Two-sided bounds for a Dirac particle in the Hulthén potential

In the continuum in three dimensions (ħ = c = 1, unit mass), the radial Dirac equations are G′ + κG/r = (1 + E − V)F and F′ − κF/r = (1 − E + V)G, with V = −0.0475/(e^(0.05r) − 1). The less singular solution is taken at r = 0. Bound the lowest level above −1 for κ = −1 (1s1/2), κ = −2 (2p3/2) and κ = 1 (2p1/2). Errors are relative to the binding energy 1 − E.

Bounds are rounded outwards (lower ones down, upper ones up). Errors come from the printed numbers.

Eliminating F shows that Q = ∫[(G′ + κG/r)²/(1 + E − V) + (1 − E + V)G²] dr vanishes on an eigenfunction. Its denominator is positive for E > −1, as V ≤ 0. Completing the square with any guess y(r) for −F/G gives Q ≥ ∫(1 + y²)(L − E)G² dr, where L = V + (1 − y² + y′ − 2κy/r)/(1 + y²). So E ≥ inf L. Since Q falls as E rises, any G with Q < 0 at a trial energy under 1 puts a level below it (Talman's minimax). Averages are taken in G². From a simple start, and with coefficients from convex optimization, each step adds the term that does best and can be rounded and proved in interval arithmetic, with near ties going to the shorter formula. A few of the others, picked by rank, are compared with it, using unrounded and uncertified optima. The tables give L at a few radii, the lower bound's error, and the time to round and prove it. Errors are measured from the middle of a validated node count's interval.

Take κ = −1 (1s1/2). As V ≥ −0.95/r, E ≥ √(1 − 0.95²) ≥ 0.312 (3.6%).
1. With y = 0.724, L = V + (0.475824 + 1.448/r)/1.524176 ≥ 0.312, tightest at r = ∞.
2. Adding r/(2 + r) removes 81% of the error. That gain would be 98% as large with e^(−0.5r) and 10% with 1/(0.02 + r). With y = 0.726 − 0.018r/(2 + r), y′ + 2y/r = 1.452/r − 0.036(3 + r)/(2 + r)² and L ≥ 0.3313, tightest at r ≈ 0.24.
3. Adding r e^(−0.5r) removes 92% of the error. That gain would be 99% as large with e^(−r) and 35% with 1/(0.2 + r). With y = 0.72395 − 0.019r/(2 + r) + 0.009r e^(−0.5r), y′ + 2y/r = 1.4479/r − 0.038(3 + r)/(2 + r)² + 0.0045(6 − r)e^(−0.5r) and L ≥ 0.33546, tightest at r ≈ 0.68.
4. Adding r/(1 + r²) removes 46% of the error. That gain would be 86% as large with e^(−0.5r) and 12% with 1/(0.2 + r). With y = 0.72395 − 0.019r/(2 + r) + 0.011r e^(−0.5r) − 0.0017r/(1 + r²), y′ + 2y/r = 1.4479/r − 0.038(3 + r)/(2 + r)² + 0.0055(6 − r)e^(−0.5r) − 0.0017(3 + r²)/(1 + r²)² and L ≥ 0.33563, tightest at r ≈ 0.27 and 1.1.
A node count gives 0.33583067 < E < 0.33583068.
step | L(0.04) | L(0.25) | L(0.69) | L(1.5) | L(3) | error | time
1 | 0.336 | 0.336 | 0.336 | 0.336 | 0.335 | 3.6% | 30 ms
2 | 0.3455 | 0.3313 | 0.3343 | 0.3393 | 0.3442 | 0.68% | 0.1 s
3 | 0.33552 | 0.33554 | 0.33547 | 0.33608 | 0.33971 | 0.056% | 0.1 s
4 | 0.33576 | 0.33564 | 0.33569 | 0.33575 | 0.33873 | 0.030% | 0.3 s
G = r e^(−1.6r) has ⟨V⟩ ≈ −1.49644 and ⟨1.6²/(1.467 − V)⟩ ≈ 0.96292, whose sum is below −0.533, so E ≤ 0.467 (20%). G = r^0.31 e^(−0.946r) has ⟨V⟩ ≈ −2.875451703 and ⟨(0.69/r + 0.946)²/(1.33584 − V)⟩ ≈ 2.211285398, whose sum is below −0.66416, so E ≤ 0.33584 (0.0014%). The Schrödinger equation gives about 0.5722, rest mass included, which these bounds exclude even without the node count.

Take κ = −2 (2p3/2). As V ≥ −0.95/r, E ≥ √(1 − (0.95/2)²) ≥ 0.8799 (24%).
1. With y = 0.253, L = V + (0.935991 + 1.012/r)/1.064009 ≥ 0.8796, tightest at r = ∞.
2. Adding r/(20 + r) removes 97% of the error. That gain would be 99% as large with e^(−0.05r). With y = 0.257 − 0.03r/(20 + r), y′ + 4y/r = 1.028/r − 0.12(25 + r)/(20 + r)² and L ≥ 0.90199, tightest at r ≈ 3.8 and ∞.
3. Adding r e^(−0.05r) removes 99% of the error. That gain would be 99.7% as large with e^(−0.1r). With y = 0.25271 − 0.0267r/(20 + r) + 0.0010715r e^(−0.05r), y′ + 4y/r = 1.01084/r − 0.1068(25 + r)/(20 + r)² + 0.000053575(100 − r)e^(−0.05r) and L ≥ 0.9027876, tightest at r ≈ 2.2 and 6.1.
A node count gives 0.902793196 < E < 0.902793197.
step | L(1) | L(2.6) | L(4.4) | L(7.1) | L(10) | error | time
1 | 0.9044 | 0.9033 | 0.9028 | 0.9022 | 0.9016 | 24% | 20 ms
2 | 0.90926 | 0.90245 | 0.90207 | 0.90305 | 0.90427 | 0.83% | 90 ms
3 | 0.9028176 | 0.9027882 | 0.9027897 | 0.9027894 | 0.9028258 | 0.0058% | 0.2 s
G = r² e^(−0.53r) has ⟨V⟩ ≈ −0.2289321 and ⟨0.53²/(1.90333 − V)⟩ ≈ 0.1322571, whose sum is below −0.09667, so E ≤ 0.90333 (0.55%). G = r^1.76 e^(−0.473r) has ⟨V⟩ ≈ −0.2325065704 and ⟨(0.24/r + 0.473)²/(1.9027936 − V)⟩ ≈ 0.1353000890, whose sum is below −0.0972064, so E ≤ 0.9027936 (0.00042%).

Take κ = 1 (2p1/2).
1. With y = −1.38 + 1.5r/(0.5 + r), y′ − 2y/r = 2.76/r − 3(1 + 4r)/(1 + 2r)² and L ≥ 0.762, tightest at r ≈ 1.4.
2. Adding r/√(4 + r²) removes 86% of the error. That gain would be 95% as large with e^(−0.5r). With y = −1.38 + 1.06r/(0.5 + r) + 0.497r/√(4 + r²), y′ − 2y/r = 2.76/r − 2.12(1 + 4r)/(1 + 2r)² − 0.994(2 + r²)/(4 + r²)^(3/2) and L ≥ 0.8233, tightest at r ≈ 0.66 and 2.8.
3. Adding r e^(−5r) removes 35% of the error. That gain would be 94% as large with r/(0.2 + r). With y = −1.38 + 1.03r/(0.5 + r) + 0.518r/√(4 + r²) − 0.31r e^(−5r), y′ − 2y/r = 2.76/r − 2.06(1 + 4r)/(1 + 2r)² − 1.036(2 + r²)/(4 + r²)^(3/2) + 0.31(1 + 5r)e^(−5r) and L ≥ 0.8268, tightest at r ≈ 0.56 and 2.7.
A node count gives 0.83328 < E < 0.83329.
step | L(0.1) | L(0.82) | L(2.1) | L(4) | L(7) | error | time
1 | 1.243 | 0.799 | 0.780 | 0.841 | 0.893 | 43% | 0.1 s
2 | 0.9475 | 0.8252 | 0.8264 | 0.8304 | 0.8613 | 6.0% | 0.2 s
3 | 0.8293 | 0.8285 | 0.8293 | 0.8346 | 0.8660 | 3.9% | 0.3 s
G = r² e^(−0.79r) has ⟨V⟩ ≈ −0.35213 and ⟨(3/r − 0.79)²/(1.871 − V)⟩ ≈ 0.22295, whose sum is below −0.129, so E ≤ 0.871 (23%). G = r^0.56 e^(−0.386r) has ⟨V⟩ ≈ −0.631614 and ⟨(1.56/r − 0.386)²/(1.8368 − V)⟩ ≈ 0.468312, whose sum is below −0.1632, so E ≤ 0.8368 (2.1%).

Without the node counts, the best bounds above put E(−2) − E(−1) between 0.56694 and 0.56717, and E(1) − E(−2) between −0.076 and −0.065, which fixes the sign of this spin–orbit splitting.